Bounds from concavity in the spinless t–V model on a branched chain with three sites per cell at n = 1/2

Spinless fermions move on an infinite one-dimensional lattice with sites A, B and C in each cell. Each cell's bonds, with the far end's cell offset in brackets, are of two types:
  α: A–C, B–C
  β: C–C(1)
Coordination numbers are 1 for A and B, and 4 for C.

  H = Σ_bonds [−t T_ij + V q_i q_j],

with T_ij = c†_i c_j + h.c. and q_i = n_i − ½. Here t = 1 and V = 3. There are n = 1/2 fermions per site, or 3/2 per cell, and e is the ground-state energy per site. What do energy bounds at other values of V prove about w = ⟨∂H/∂V⟩ per site, in any ground state at V = 3?

Bounds on e and w are rounded outwards (lower ones down, upper ones up). Gaps come from the printed numbers.

Here w = (2/3)⟨q_i q_j on α bonds⟩ + (1/3)⟨q_i q_j on β bonds⟩, averaged over equivalent terms. The ground state at V = 3 is a trial state at any other V, so e(V) ≤ e(3) + (V − 3)w. A lower bound at a larger V therefore limits w from below, and one at a smaller V from above.

Lower bounds come from Anderson's argument. In a symmetry-averaged state equivalent terms have equal means, so one cell of H has the same mean as any cluster operator h with the same total coefficient for each type of term. That mean is at least the lowest level of h over all particle numbers. The equivalent sites are A ~ B. The coefficients are optimized on the sites A0 C0 A1 B1 C1 C2, and then on A0 B0 C0 A1 B1 C1 A2 B2 C2 A3 B3 C3 C4, there with T_ij and q_i q_j allowed on further pairs, in 9 s a point. Sites are named by position, so B1 is site B of cell 1. Upper bounds are from matrix-product states of bond dimension up to 44. The gap between the two is given relative to the energy that the upper bound gains over uncorrelated sites, filled at random. These have energy 0.

At V = 3, with sites numbered from 1 as listed, the coefficients on six sites round to
  h = −0.23 T_12 − 1.77(T_35 + T_45)/2 − 0.42 T_25 − 0.58 T_56 − 0.12 q_1 q_2 + 6.12(q_3 q_5 + q_4 q_5)/2 + 2.95 q_2 q_5 + 0.05 q_5 q_6.
With 0, 1, 2, … fermions the lowest levels are about 2.25, −2.861, −2.863, −2.81, −2.863, −2.861, 2.25. The proved minimum gives e ≥ −2.8630/3 ≥ −0.9544. A separate certificate, not shown, has less rounded coefficients, and its own minimum over all particle numbers gives −0.9543.

At V = 6, the coefficients on six sites round to
  h = −0.34 T_12 − 1.66(T_35 + T_45)/2 − 0.41 T_25 − 0.59 T_56 − 0.09 q_1 q_2 + 12.09(q_3 q_5 + q_4 q_5)/2 + 5.97 q_2 q_5 + 0.03 q_5 q_6.
The levels are about 4.50, −4.827, −4.829, −4.783, −4.829, −4.827, 4.50. The proved minimum gives e ≥ −4.8292/3 ≥ −1.6098.

The table's other lower bounds, including all those on 13 sites, come from separate certificates that are not shown. Unless stated otherwise, what follows uses the better lower bound in each row.
V | lower bound, 6 sites | lower bound, 13 sites | upper bound | gap
0 | −0.5271 | −0.5258 | – | –
0.75 | −0.5971 | −0.5899 | – | –
1.5 | −0.6941 | −0.6750 | −0.6746 | 0.059%
2.25 | −0.8149 | −0.7881 | – | –
3 | −0.9543 | −0.9264 | −0.9262 | 0.022%
4.5 | −1.2690 | −1.2459 | – | –
6 | −1.6098 | −1.5916 | −1.5914 | 0.013%
9 | −2.3238 | −2.3115 | – | –
12 | −3.0555 | −3.0462 | – | –

The chords from V = 3 are:
  to 0: w ≤ (−0.9262 + 0.5258)/3 ≤ −0.133
  to 0.75: w ≤ (−0.9262 + 0.5899)/2.25 ≤ −0.149
  to 1.5: w ≤ (−0.9262 + 0.6750)/1.5 ≤ −0.167
  to 2.25: w ≤ (−0.9262 + 0.7881)/0.75 ≤ −0.184
  to 4.5: w ≥ (−1.2459 + 0.9262)/1.5 ≥ −0.214
  to 6: w ≥ (−1.5916 + 0.9262)/3 ≥ −0.222
  to 9: w ≥ (−2.3115 + 0.9262)/6 ≥ −0.231
  to 12: w ≥ (−3.0462 + 0.9262)/9 ≥ −0.236
So −0.214 ≤ w ≤ −0.184, from V = 4.5 and 2.25. The trial state has −0.197 (uncertified). With six sites the range is −0.228 to −0.154.

At V = 1.5 the best chords go to 2.25 and 0.75: w ≥ (−0.7881 + 0.6746)/0.75 ≥ −0.152 and w ≤ (−0.6746 + 0.5899)/0.75 ≤ −0.112, against −0.131 in the trial state.
At V = 6 the best chords go to 9 and 4.5: w ≥ (−2.3115 + 1.5914)/3 ≥ −0.241 and w ≤ (−1.5914 + 1.2459)/1.5 ≤ −0.230, against −0.235 in the trial state.
Thus w falls by at least 0.078 from V = 1.5 to 6. Concavity also fills in the table: e(3.75) is at least the average of −0.9264 and −1.2459, so at least −1.0862, and at most −0.9262 + 0.75 × (−0.184) ≤ −1.0642.